Four protons and four neutrons in the 0g9/2 shell with pairing and a quadrupole force: bounds on the lowest I = 5, T = 0 level

Four protons and four neutrons occupy one j = 9/2 orbit, a finite basis of 20 states, as in the simplest model of ⁸⁸Ru on a ⁸⁰Zr core. In MeV,
H = −1.5 n₀ − 0.88 n₁ − 0.65 n₂ − 0.35 n₃ − 0.02 n₄ + 0.29 n₅ + 0.48 n₆ + 0.48 n₇ + 0.18 n₈ − 0.55 n₉,
where n_J counts the pairs of angular momentum J = 0, …, 9 (isospin 1 for even J, 0 for odd). The pair energies are those of a quadrupole–quadrupole attraction, rounded, with a further 0.5 MeV of attraction for J = 0. Bound E, the lowest of the 54 levels with total spin I = 5 and isospin T = 0.

Bounds are rounded outwards (lower ones down, upper ones up), and the certificate's collected terms down. Gaps and percentages come from the printed numbers.

⟨H⟩ depends only on the mean n_J ≥ 0, so minimizing it under any conditions that every state obeys bounds E from below. There are 8·7/2 = 28 pairs, so E ≥ 28·(−1.5) = −42. Written as a sum over pairs, T² fixes Y = n₀ + n₂ + n₄ + n₆ + n₈ at T(T + 1)/2 + 3·8·6/8 = 18. Likewise I² fixes X = 2 n₁ + 6 n₂ + 12 n₃ + 20 n₄ + 30 n₅ + 42 n₆ + 56 n₇ + 72 n₈ + 90 n₉ at I(I + 1) + 8·6·j(j + 1) = 30 + 1188 = 1218. These sum rules give −25.08, at n₀ = 163/12, n₈ = 53/12 and n₉ = 10.

The square of the rank-k multipole operator (k = 2, …, 9) can't be negative. Recoupled into pairs, it is G_k = 8 + 2 Σ R_k(J) n_J ≥ 0, with R_k(J) = −10(−1)^J{9/2 9/2 J; 9/2 9/2 k} (a 6j symbol). The isovector one (k ≥ 1) is G′_k = 24 + 2 (Σ_(J even) − 3 Σ_(J odd)) R_k(J) n_J ≥ 0. The SO(5) quasi-spin Casimir gives n₀ = [(8 − v)(18 − v)/4 + t(t + 1)]/10 at seniority v and reduced isospin t. State counting allows (v, t) = (4, 2), (4, 0), (6, 1) and (8, 0), with n₀ = 2, 7/5, 4/5 and 0, so n₀ ≤ 2.

Of these 18 inequalities the minimum violates ten. Each step imposes the violated one that raises the bound most. Only the closest runners-up are named, and bounds come from the unrounded minima.
1. Imposing n₀ ≤ 2 gives E ≥ −16.11, at n₀ = 2, n₂ = 139/11, n₈ = 37/11 and n₉ = 10. In its place, G₉ (which was −19) would give −16.99, G₃ (which was −18) would give −18.02 and G₅ (which was −20) would give −19.16.
2. G′₁ = 24 − (198 n₀ − 570 n₁ + 174 n₂ − 450 n₃ + 118 n₄ − 234 n₅ + 30 n₆ + 78 n₇ − 90 n₈ + 486 n₉)/99 is −48.2 there. Imposing G′₁ ≥ 0 gives E ≥ −13.48, at n₀ = 2, n₁ ≈ 3.39, n₂ = 357/44, n₈ = 347/44 and n₉ ≈ 6.61. In its place, G₉ (which was −9.8) would give −13.65, G′₃ (which was −9.7) would give −14.84 and G₃ (which was −2.2) would give −15.47.
3. G₃ = 8 − (6006 n₀ + 4550 n₁ + 2093 n₂ − 555 n₃ − 2429 n₄ − 2709 n₅ − 1120 n₆ + 1568 n₇ + 2940 n₈ − 1764 n₉)/3003 is −10.6 there. Imposing G₃ ≥ 0 gives E ≥ −10.40, at n₀ = 2, n₁ ≈ 3.39, n₂ ≈ 2.76, n₄ ≈ 6.79, n₈ ≈ 6.45 and n₉ ≈ 6.61. In its place, G′₉ (which was −5.5) would give −12.43.
4. G′₂ = 24 + (66 n₀ − 174 n₁ + 43 n₂ − 69 n₃ + n₄ + 57 n₅ − 32 n₆ + 96 n₇ − 12 n₈ − 108 n₉)/33 is −10 there. Imposing G′₂ ≥ 0 gives E ≥ −10.21, at n₀ = 2, n₁ ≈ 1.06, n₂ ≈ 4.70, n₃ ≈ 2.64, n₄ ≈ 4.33, n₈ ≈ 6.97 and n₉ ≈ 6.31. In its place, G′₉ (which was −1.4) would give −10.35.
Now all 18 hold. For a certificate, subtract the conditions with rounded multipliers, collect terms, and give all 28 pairs the lowest coefficient:
H ≥ H − 0.3851 (2 − n₀) − 0.1124 G′₁ − 0.3005 G₃ − 0.01807 G′₂ − 0.6705 (Y − 18) − 0.009777 (X − 1218)
≥ 17.6719 − 0.9958 n₀ − 0.9962 n₁ − 0.9958 n₂ − 0.9960 n₃ − 0.9957 n₄ − 0.5713 n₅ − 0.6617 n₆ + 0.1253 n₇ − 0.9959 n₈ − 0.9956 n₉
≥ 17.6719 − 28·0.9962 ≥ −10.23. The unrounded certificate, which isn't printed, proves the stronger −10.21.
Leaving out one group at a time, the linear program falls to −12.43 without the odd-rank G_k, to −12.18 without the G′_k and to −10.68 without seniority, and can spare the even-rank G_k.

Trial states in this sector bound E from above. One of greatest G₂, with n_J ≈ 1.05, 0.99, 3.57, 1.49, 4.24, 1.57, 3.35, 1.41, 5.79, 4.54, gives E ≤ −4.08. The best I = 5, T = 0 vector in 1,992 determinants (1 s), with n_J ≈ 1.29, 0.98, 3.30, 1.42, 4.24, 1.54, 3.59, 1.48, 5.58, 4.58, gives E ≤ −4.14. The best vector's excess of 6.09 MeV over −10.23 comes from the certificate's terms (multiplier times value in the unrounded state), led by 1.1215·1.48 for n₇ (27%), 0.3005·4.52 for G₃ (22%), 0.3345·3.59 for n₆ (20%), 0.1124·6.63 for G′₁ (12%) and 0.4249·1.54 for n₅ (11%).

For O of the form a†a†a† (T1) or a†a†a (T2), the three-body terms of O†O + OO† ≥ 0 cancel, which leaves 49 matrix conditions on the n_J, of size ≤ 10. Step 4 violates 25, above all T2 at rank 5/2 and isospin 1/2. That one implies 9 n₀ − 13 n₁ + 17 n₂ − 5 n₃ + 23 n₄ + 12 n₅ + 22 n₆ + 116 n₇ − 24 n₈ − 26 n₉ ≥ 0, where step 4 has −161, and this cut alone gives −8.99. With all 49, a minimum (uncertified) has n_J ≈ 2.00, 1.12, 3.45, 1.69, 4.53, 1.02, 1.51, 1.00, 6.51, 5.17.
conditions | E ≥ | gap | time
sum rules | −25.08 | 423% | <1 ms
linear program | −10.21 | 123% | 3 ms
+ T1 | −8.82 | 95% | 40 ms
+ T2 | −7.09 | 60% | 90 ms
Gaps to the upper bound are shares of the 4.95 MeV of binding below 0.81, the mean energy of all T = 0 states. So −7.09 ≤ E ≤ −4.14 MeV, with the lower bound from the T2 row, whose own certificate isn't printed.

For 8 nucleons and I = 5, each isospin has its own value of Y, and so its own two lower bounds and upper bound:
T | levels | linear program | + T1, T2 | E ≤
0 | 54 | −10.21 | −7.09 | −4.14
1 | 103 | −9.62 | −6.62 | −4.40
2 | 44 | −7.93 | −4.96 | −2.38
3 | 9 | −4.81 | −2.61 | −0.20
The best trial state has T = 1, but these figures don't exclude T = 0 or 2 as the lowest.